Slowest relaxation of a stirred mixture of 3 species

N particles react by
2A ⇌ A + C, k = 9 forward, 6 back
2A ⇌ B + C, k = 3 forward, 2 back
A + B ⇌ 2B, k = 3 forward, 3 back
A + B ⇌ 2C, k = 18 forward, 8 back
A + C ⇌ 2B, k = 6 forward, 9 back
A + C ⇌ 2C, k = 6 forward, 4 back
at rates k·nn′/N, or k·n(n − 1)/N for like reactants. Bound the master equation's least nonzero decay rate Δ, over all compositions, as N → ∞.

All bounds are rounded outwards (lower ones down, upper ones up). The percentage width comes from the printed bounds.

Write dp/dt = −Hp/N. Detailed balance holds at A:B:C = 2:2:3, so H is similar to a sum of positive terms hᵢⱼ, one for each pair of particles. Two particles: H = [[24,0,−6,0,−2,0], [0,21,0,−6,0,−16], [−18,0,18,−18,0,−8], [0,−3,−6,24,0,0], [−6,0,0,0,2,0], [0,−18,−6,0,0,24]] on AA,AB,AC,BB,BC,CC. So a pair term has norm at most 43.194.

Upper bounds. The fractions obey a′ = −15a² − 21ab − 6ac + 12b² + 4bc + 12c², b′ = 3a² − 15ab + 12ac − 21b² − 2bc + 8c², c′ = 12a² + 36ab − 6ac + 9b² − 2bc − 20c². Near an equilibrium, linear observables are eigenfunctions up to an error of order 1/√N, so each nonzero eigenvalue x of the linearized dynamics is at least Δ. Its matrix is minus the Jacobian. For example, by composition A:B:C,
2:2:3 has [[120,−18,−68], [−18,120,−68], [−102,−102,136]]/7, x(7x − 138)(x − 34) = 0, so Δ ≤ 138/7.

Lower bounds. H² sums products of pair terms that coincide (≥ 0), share one particle (T) or are disjoint (R ≥ 0). If T + tR ≥ κH for n particles and some fixed t, averaging over the n-subsets of N particles gives T + tR(n − 3)/(N − 3) ≥ κH(N − 2)/(n − 2). For large N the left side is at most H², so Δ ≥ κ/(n − 2). For n = 3, κ is the least generalized eigenvalue away from the zero mode. On the class of connected states on which H acts:
AAA,AAB,AAC,ABB,ABC,ACC,BBB,BBC,BCC,CCC: H = [[72,0,−12,0,−2,0,0,0,0,0], [0,66,0,−6,−6,−16,0,−4,0,0], [−54,0,60,−18,0,−20,0,0,−4,0], [0,−6,−12,66,0,0,−18,0,−16,0], [−18,−18,0,0,41,0,−54,−6,−8,−48], [0,−36,−30,0,0,60,0,−18,0,−24], [0,0,0,−6,−6,0,72,0,0,0], [0,−6,0,0,−3,−12,0,28,0,0], [0,0,−6,−36,−6,0,0,0,28,0], [0,0,0,0,−18,−12,0,0,0,72]], T = [[3780,36,−1080,108,−174,192,108,12,64,96], [108,2910,288,−522,−378,−1248,108,52,96,672], [−4860,432,3216,−1368,96,−1560,324,252,40,336], [324,−522,−912,3096,108,240,−1674,24,−736,0], [−1566,−1134,192,324,1728,672,−3834,−144,−216,−3264], [1296,−2808,−2340,540,504,3192,0,−684,48,−2160], [108,36,72,−558,−426,0,3510,36,48,288], [54,78,252,36,−72,−456,162,308,24,144], [432,216,60,−1656,−162,48,324,36,488,288], [324,756,252,0,−1224,−1080,972,108,144,3600]], κ = −1.840
That proves nothing.

Lower bounds on Δ as n grows. Knabe's version uses only the n-particle gap ε and the pair term's norm, and the other columns are κ/(n − 2):
n | largest matrix | gap ε of H ≥ | Knabe (ε − 43.194)/(n − 2) | t = 0 | t = 1 | t = 100 | seconds
3 | 10 | 16.86 | none | fails (≈ −1.8) | fails (≈ −1.8) | fails (≈ −1.8) | 0.02
4 | 15 | 39.85 | none | 3.58 | 10.2 | 19.57 | 0.02
5 | 21 | 71.42 | 9.40 | 7.80 | 16.5 | 19.657 | 0.03
7 | 36 | 113.9 | 14.1412 | 11.4 | 17.8 | 19.686 | 0.03
10 | 66 | 173.4 | 16.2 | 13.4 | 18.5 | 19.698 | 0.04
15 | 136 | 272.1 | 17.6 | 14.5 | 19.01 | 19.7049 | 0.09
25 | 351 | 469.4 | 18.5 | 15.1 | 19.32 | 19.7089 | 0.7

So 19.7089 ≤ Δ ≤ 138/7, a width of 0.027% of the upper bound. A worst state (uncertified) at n = 25, t = 100 has mean composition 29.4:29.4:41.2%, against 29:29:43% (100% in all before rounding) for the best equilibrium above.